The saturation field of the Hubbard model on the dimerized zigzag ladder

Spin-½ electrons move on an infinite one-dimensional lattice with sites A and B in each cell. Each cell's bonds, with the far end's cell offset in brackets, are of three types:
  α (strong): A–B, with t = 1
  β (weak): B–A(1), with t = 0.5
  γ (second neighbours): A–A(1), B–B(1), with t = −0.5
Each site has four bonds.

  H = −Σ_bonds t T_ij + Σ_sites U d_i,

with T_ij = Σ_σ (c†_iσ c_jσ + h.c.), n_i = n_i↑ + n_i↓ and d_i = n_i↑ n_i↓. Here U = 5. There is n = 1 electron per site. A field adds −ω times the total Sᶻ. What is the least ω = ω_c at which the state with all spins up is a ground state?

Bounds are rounded outwards (lower ones down, upper ones up), and Lanczos's values of Δ up. Percentages come from the printed bounds.

A lower bound on ω_c. The polarized state cannot hop, and is an eigenstate of H with energy 0 per site. If one flipped spin changes H by Δ, a dilute gas of them wins for ω < −Δ. Apply S⁻_A − S⁻_B, summed over the cells R with phase exp(ikR) at k = π. Lanczos's recursion from this state has the diagonal elements 0, 5, 5, 5, 5 and squared couplings 6, 6, 3, 245/54. Two vectors give Δ = 2.5 − √(6.25 + 6) ≤ −1.0000, and further ones −1.1575, −1.1724 and −1.1746.
A larger basis has every configuration, up to translation, that H reaches in a few steps from a flip within one site. With 98 of them, the lowest Δ is about −0.894 at k = 0, −0.918 at π/6, −0.980 at π/3, −1.057 at π/2, −1.124 at 2π/3, −1.163 at 5π/6 and −1.175 at π. At k = π the proved bounds are:
steps | configurations | ω_c is at least
1 | 10 | 1.0753
2 | 18 | 1.1673
3 | 26 | 1.1744
4 | 34 | 1.1749
6 | 50 | 1.1750
Going on to 98 configurations adds nothing at this precision.
The flip can also fall apart. A hole at k = 0 changes H by at most −2.5000, and a distant down electron at k = π by at most 3.5000, which together prove nothing.

An upper bound. Spread the terms of one cell of H − ωSᶻ − μ Σ n_i over equivalent places in a cluster operator h, or in several (I, II, …). The whole is then a positive sum of symmetric copies of these, so if all spins up is lowest in each, it is an exact ground state. The table has the least ω for which this was proved, with each type of term's total shared equally and with the shares optimized. In equal sharing, each of several clusters counts once for every symmetric copy that it has per cell. All sites are equivalent. Sites are named by position, so B1 is site B of cell 1.
row | sites | bonds | equal weights | optimized | excess over 1.175 | seconds
(a) | A0 B0; B0 A1; A0 A1 | 1α; 1β; 1γ | 5.882 | 3.091 | 163% | 0.1
(b) | A0 B0 A1 | 1α 1β 1γ | 2.111 | 1.719 | 46% | 0.1
(c) | A0 B0 A1 B1 | 2α 1β 2γ | 1.547 | 1.514 | 29% | 0.1
(d) | A0 B0 A1 B1 A2 | 2α 2β 3γ | 1.788 | 1.339 | 14% | 0.3
(e) | A0 B0 A1 B1 A2 B2 | 3α 2β 4γ | 1.504 | 1.261 | 7.3% | 0.9
(f) | A0 B0 A1 B1 A2 B2 A3 | 3α 3β 5γ | 1.657 | 1.227 | 4.4% | 4

Row (a), with sites numbered from 1 as listed, has bonds α 12 in I, β 12 in II and γ 12 in III. At ω = 3.1 and μ = 1.136, take
  h on I = −T_12 + 4(d_1 + d_2)/2 − 0.844(n_1 + n_2)/2 − 2.477(Sᶻ_1 + Sᶻ_2)/2.
  h on II = −0.5 T_12 + 2(d_1 + d_2)/2 − 0.427(n_1 + n_2)/2 − 1.241(Sᶻ_1 + Sᶻ_2)/2.
  h on III = T_12 + 4(d_1 + d_2)/2 − 1.001(n_1 + n_2)/2 − 2.482(Sᶻ_1 + Sᶻ_2)/2.
All spins up has −2.0825, −1.0475 and −2.242. With Sᶻ lower by ½, 1, 3/2, … the lowest levels exceed that by about 0.04, 0.002, 1.28, 2.48 on I; 0.02, 0.002, 0.64, 1.24 on II; 0.12, 0.005, 1.36, 2.48 on III. So ω_c ≤ 3.1. The table's 3.091 has a separate certificate, not shown, with less rounded coefficients.

Row (b) has bonds α 12, β 23, γ 13. At ω = 1.72 and μ = 2.878, take
  h = −T_12 − 0.5 T_23 + T_13 + 7.02 d_1 + 1.49 d_2 + 1.49 d_3 − 3.56 n_1 − 1.098 n_2 − 1.098 n_3 − 1.605 Sᶻ_1 − 0.918 Sᶻ_2 − 0.917 Sᶻ_3.
All spins up has −7.476. The levels exceed that by about 0.35, 0.001, 0.04, 0.80, 2.87, 3.44. So ω_c ≤ 1.72. The table's 1.719 has a separate certificate.

Row (d) has bonds α 12 34, β 23 45, γ 13 24 35. At ω = 1.34 and μ = 2.635, take
  h = −0.252 T_12 − 0.748 T_34 − 0.336 T_23 − 0.164 T_45 + 0.466 T_13 + 0.224 T_24 + 0.31 T_35 + 1.641 d_1 + 0.889 d_2 + 5.213 d_3 + 2.287 d_4 − 0.03 d_5 − 0.707 n_1 − 0.622 n_2 − 2.785 n_3 − 1.153 n_4 − 0.003 n_5 − 0.458 Sᶻ_1 − 0.333 Sᶻ_2 − 1.013 Sᶻ_3 − 0.689 Sᶻ_4 − 0.187 Sᶻ_5.
All spins up has −6.61. The levels exceed that by about 0.0005, 0.0005, 0.0008, 0.09, 0.29, 0.49, 0.82, 1.02, 2.38, 2.68. So ω_c ≤ 1.34. The table's 1.339 has a separate certificate.

Row (e) has bonds α 12 34 56, β 23 45, γ 13 24 35 46. At ω = 1.27 and μ = 2.495, take
  h = −0.182(T_12 + T_56)/2 − 0.818 T_34 − 0.5(T_23 + T_45)/2 + 0.478(T_13 + T_46)/2 + 0.522(T_24 + T_35)/2 + 0.885(d_1 + d_6)/2 + 1.146(d_2 + d_5)/2 + 7.969(d_3 + d_4)/2 − 0.163(n_1 + n_6)/2 − 0.688(n_2 + n_5)/2 − 4.139(n_3 + n_4)/2 − 0.379(Sᶻ_1 + Sᶻ_6)/2 − 0.42(Sᶻ_2 + Sᶻ_5)/2 − 1.741(Sᶻ_3 + Sᶻ_4)/2.
All spins up has −6.26. The levels exceed that by about 0.04, 0.003, 0.08, 0.06, 0.23, 0.25, 0.44, 0.44, 0.86, 0.93, 2.29, 2.54. So ω_c ≤ 1.27. The table's 1.261 has a separate certificate.

Row (f) is best, and equal weights reach only 1.504. Result: 1.175 ≤ ω_c ≤ 1.227. So no larger complex can lie more than 0.052 per flip below the best of the trial states. The upper bound comes from row (f), by a separate certificate that is not shown.